Glauber dynamics of a lattice gas on the diamond chain

Every site of the diamond chain (each hub site has 4 slanted bonds; each side site has 2 slanted bonds and 1 vertical bond) has a particle (●) or none (○). A configuration's weight has a factor 1/3 per slanted bond with both ends occupied, 0 per vertical bond with both ends occupied and 1/2 per particle. At rate 1 each site is redrawn given the rest. Bound the generator's least nonzero decay rate Δ, for all large periodic systems whose length is a multiple of 6 cells.

All bounds and ranges are rounded outwards (lower limits down, upper ones up). The percentage width comes from the printed bounds.

Dobrushin's bound. A one-site difference between two coupled copies heals at rate 1. It spreads to a neighbour no faster than its influence, the total variation by which it changes that neighbour's law. So Δ ≥ 1 − Σ influence. Throughout, outside neighbours are treated as independent, even if shared or adjacent, which only adds cases. A site's law, as one neighbour (the partner) changes, with one row for each value of its odds:
other neighbours | odds ●:○ without the partner | P(●) if the partner is ●, ○ | influence
hub site, slanted bond:
slanted ●●● | 1:54 | 1/163, 1/55 | 108/8965
slanted ●●○ | 1:18 | 1/55, 1/19 | 36/1045
slanted ●○○ | 1:6 | 1/19, 1/7 | 12/133
slanted ○○○ | 1:2 | 1/7, 1/3 | 4/21
side site, slanted bond:
slanted ●, vertical ● | 0:1 | 0, 0 | 0
slanted ●, vertical ○ | 1:6 | 1/19, 1/7 | 12/133
slanted ○, vertical ○ | 1:2 | 1/7, 1/3 | 4/21
side site, vertical bond:
slanted ●● | 1:18 | 0, 1/19 | 1/19
slanted ●○ | 1:6 | 0, 1/7 | 1/7
slanted ○○ | 1:2 | 0, 1/3 | 1/3
Here weighting hub and side sites 14:13 multiplies each term by the neighbour's weight over the site's, and 1 − max((26/7)·4/21, (28/13)·4/21 + 1·1/3) gives Δ ≥ 10/39.

Pairs. Minus the generator is a sum H of projectors hₓ = 1 − (conditional average over site x), which commute unless adjacent, so H² ≥ H + Σ{h,h′} over bonds. Also {h,h′} ≥ −c(th + h′/t) for any t > 0, with c the two sites' maximal correlation given the rest. The largest distinct values:
bond | their odds without each other | joint weights | c²
slanted | 1:2, 1:2 | [[1,6], [6,12]] | 24²/(7·18·7·18) = 16/441
vertical | 1:2, 1:2 | [[0,1], [1,2]] | 1²/(1·3·1·3) = 1/9
So the largest c on each bond equals the largest influence, and this gains nothing on Dobrushin.

The coefficient of h may depend on the other sites, which h leaves alone. An exact check shows {h,h′} + ah + a′h′ ≥ 0 with these a, listed by the site's odds without its partner, for partner ●, ○ (a dash where h vanishes):
hub site, slanted bond: 1:54 → 0.15, 0.76; 1:18 → 0.93, 0.01; 1:6 → 0.31, 0.08; 1:2 → 0.4, 0.16
side site, slanted bond: 1:6 → 0.29, 0.09; 1:2 → 0.39, 0.15
side site, vertical bond: 1:18 → –, 0.06; 1:6 → –, 0.15; 1:2 → –, 0.34
Over its bonds, a site's a add up to 2·0.01 + 2·0.31 = 0.64 amid slanted ●●○○ (hub); 3·0.08 + 0.4 = 0.64 amid slanted ●○○○ (hub); 4·0.16 = 0.64 amid slanted ○○○○ (hub); 2·0.29 + 0.06 = 0.64 amid slanted ●●, vertical ○ (side); 0.09 + 0.39 + 0.15 = 0.63 amid slanted ●○, vertical ○ (side); 2·0.15 + 0.34 = 0.64 amid slanted ○○, vertical ○ (side). Leaving out cases in which two neighbours exclude each other, the largest possible sum is 0.64, so Δ ≥ 0.36.

Clusters. A semidefinite program shares the products in H² among the bonds and the connected sets of k sites, so that each set's Σb{h,h′} + Σah is ≥ 0 for every boundary. Then Δ ≥ 1 − Σa, summed over the sets that contain a site, amid neighbours that do not exclude each other.
k | shapes | boundary cases | Δ ≥ (each a constant) | Δ ≥ (each a depends on the neighbours) | unknowns in the latter | seconds
2 | 2 | 18 | 0.269 | 0.385 | 15 | 0.02
3 | 3 | 65 | 0.624 | 0.653 | 55 | 0.09
4 | 3 | 114 | 0.651 | 0.674 | 81 | 0.4
5 | 5 | 288 | 0.664 | 0.678 | 137 | 5
Without the positive products of non-neighbours, k = 5 gives 0.671.

Upper bound. Δ ≤ ⟨H²⟩/⟨H⟩ for any test function. Take Σεₓuₓ, with u = 1, 0 on ●, ○ and ε changing sign across slanted bonds only, of size 2:1 on hub and side sites. With dₓ = hₓuₓ, the ratio is 1 + 2Σ_bonds Re(ε*ε′)⟨dd′⟩/Σ_sites |ε|²⟨d²⟩. Each average lies between its extremes over all boundary conditions of a surrounding patch:
patch | ⟨d²⟩ hub | ⟨d²⟩ side | ⟨dd′⟩ slanted | ⟨dd′⟩ vertical | Δ ≤
6 sites (0.01 s) | 0.138 to 0.165 | 0.137 to 0.154 | 0.02 to 0.0254 | 0.0377 to 0.047 | 0.767
10 sites (0.02 s) | 0.143 to 0.148 | 0.143 to 0.1441 | 0.0207 to 0.0215 | 0.0408 to 0.0415 | 0.719
14 sites (0.04 s) | 0.1456 to 0.146 | 0.1431 to 0.1434 | 0.02119 to 0.02128 | 0.04091 to 0.04102 | 0.705
20 sites (1 s) | 0.14584 to 0.14586 | 0.143324 to 0.143331 | 0.021228 to 0.021232 | 0.040991 to 0.040995 | 0.704
Per cell, the last is 1 + (−16·0.021228 + 2·0.040995)/(4·0.14586 + 2·0.143331). So 0.678 ≤ Δ ≤ 0.704, a width of 3.7% of the upper bound.